16 free fermions in a polyomino of 13 squares

· · A · · ·
B C D E F G
H I J K L M

A to M are unit squares. Spinless fermions fill the lowest 16 levels λₙ of the continuum −∇² in their union, which has hard walls. Bound each level and the total energy. Is Weyl's two-term formula a bound?

Bounds are rounded outwards (lower ones down, upper ones up). Gaps and percentages come from the printed numbers.

With area 13, the Li–Yau bound on the sum is 2π×16²/13 ≥ 123.7. Cutting the region into rectangles, and freeing each side that isn't entirely wall, lowers every level. A rectangle's levels are π² times the sum of (half-waves/length)² along x and y:

piece | size | hard on | levels/π²
A | 1×1 | left, right, top | 1 + (1/2)² = 5/4; too high: 1 + (3/2)² = 13/4
BCHI | 2×2 | left, bottom, top | (1/4)² + (1/2)² = 5/16; (3/4)² + (1/2)² = 13/16; (1/4)² + 1 = 17/16; (3/4)² + 1 = 25/16; too high: (5/4)² + (1/2)² = 29/16
DJ | 1×2 | bottom | 0 + (1/4)² = 1/16; 0 + (3/4)² = 9/16; 1 + (1/4)² = 17/16; 0 + (5/4)² = 25/16; 1 + (3/4)² = 25/16; too high: 1 + (5/4)² = 41/16
EFGKLM | 3×2 | right, bottom, top | (1/6)² + (1/2)² = 5/18; (1/2)² + (1/2)² = 1/2; (5/6)² + (1/2)² = 17/18; (1/6)² + 1 = 37/36; (1/2)² + 1 = 5/4; (7/6)² + (1/2)² = 29/18; too high: (5/6)² + 1 = 61/36

Hard partitions raise every level:

piece | size | levels/π²
A | 1×1 | 1 + 1 = 2; too high: 1 + 2² = 5
BCDEFGHIJKLM | 6×2 | (1/6)² + (1/2)² = 5/18; (1/3)² + (1/2)² = 13/36; (1/2)² + (1/2)² = 1/2; (2/3)² + (1/2)² = 25/36; (5/6)² + (1/2)² = 17/18; (1/6)² + 1 = 37/36; (1/3)² + 1 = 10/9; (1/2)² + 1 = 5/4; 1 + (1/2)² = 5/4; (2/3)² + 1 = 13/9; (7/6)² + (1/2)² = 29/18; (5/6)² + 1 = 61/36; 1 + 1 = 2; (4/3)² + (1/2)² = 73/36; (1/6)² + (3/2)² = 41/18; too high: (1/3)² + (3/2)² = 85/36

Crouzeix–Raviart levels μₙ on triangles of diameter at most h give 1/λₙ ≤ 1/μₙ + (0.1893h)² (Liu). This proves λ₂₁ ≥ 25.4, which lets the Lehmann–Goerisch method turn 20 piecewise polynomial Ritz functions into lower bounds. Level by level, there are four lower bounds and two upper ones:

n | ≥ cut | ≥ enclosing 6×3 box | ≥ Liu | ≥ Lehmann | ≤ Ritz | ≤ partitioned
1 | 0.61 | 1.37 | 2.58 | 2.5982 | 2.5983 | 2.75
2 | 2.74 | 2.19 | 3.51 | 3.5274 | 3.5275 | 3.57
3 | 3.08 | 3.56 | 4.82 | 4.8552 | 4.8553 | 4.94
4 | 4.93 | 4.66 | 6.66 | 6.7171 | 6.7173 | 6.86
5 | 5.55 | 5.48 | 8.88 | 9.0054 | 9.0055 | 9.33
6 | 8.01 | 5.48 | 9.23 | 9.3253 | 9.3254 | 10.15
7 | 9.32 | 6.85 | 10.71 | 10.8094 | 10.8095 | 10.97
8 | 10.14 | 7.95 | 11.68 | 11.8146 | 11.8147 | 12.34
9 | 10.48 | 8.77 | 12.19 | 12.3291 | 12.3292 | 12.34
10 | 10.48 | 10.14 | 13.36 | 13.5449 | 13.5450 | 14.26
11 | 12.33 | 10.96 | 15.22 | 15.4474 | 15.4476 | 15.91
12 | 12.33 | 10.96 | 15.64 | 15.8601 | 15.8604 | 16.73
13 | 15.42 | 11.24 | 16.37 | 16.6576 | 16.6578 | 19.74
14 | 15.42 | 12.33 | 19.35 | 19.7391 | 19.7393 | 19.74
15 | 15.42 | 14.25 | 19.67 | 19.9934 | 19.9951 | 20.02
16 | 15.90 | 14.25 | 21.44 | 21.8356 | 21.8393 | 22.49

Below, bracketing sums the cut and partitioned columns, and the finer Liu row and the last row sum theirs. The other rows are separate runs. Rows with a polynomial degree use Lehmann–Goerisch and Ritz, on meshes that are plain or graded towards the re-entrant corners. Liu's totals are compared with the last upper bound.

method | size | total ≥ | total ≤ | gap/upper | time
bracketing | 4 and 2 pieces | 152 | 203 | 25% | –
Liu, h = 0.50 | 294 edges | 158.9 | – | 18% | 50 ms
Liu, h = 0.13 | 4920 edges | 191.3 | – | 1.4% | 0.6 s
degree 2 | 87 functions | no bound, as Ritz value 20 is 28.65 | 209.4 | – | 6 ms
degree 3 | 208 functions | 179 | 196 | 8.7% | 20 ms
degree 3, graded | 412 functions | 181 | 195 | 7.2% | 40 ms
degree 5, graded | 1766 functions | 194.0598 | 194.0672 | 0.0038% | 0.1 s

With perimeter 18, Weyl's (13λ − 18√λ)/(4π) = n − 1/2 gives 2.80, 4.33, 5.73, 7.06, 8.35, 9.61, 10.8, 12.1, 13.3, 14.4, 15.6, 16.8, 17.9, 19.1, 20.2, 21.4. It is over 0.6% too high for n = 1, 2, 3, 4, 6, 8, 9, 10, 11, 12, 13 and 15 and over 0.6% too low for n = 5, 14 and 16, so it bounds the levels from neither side. Its total is 199.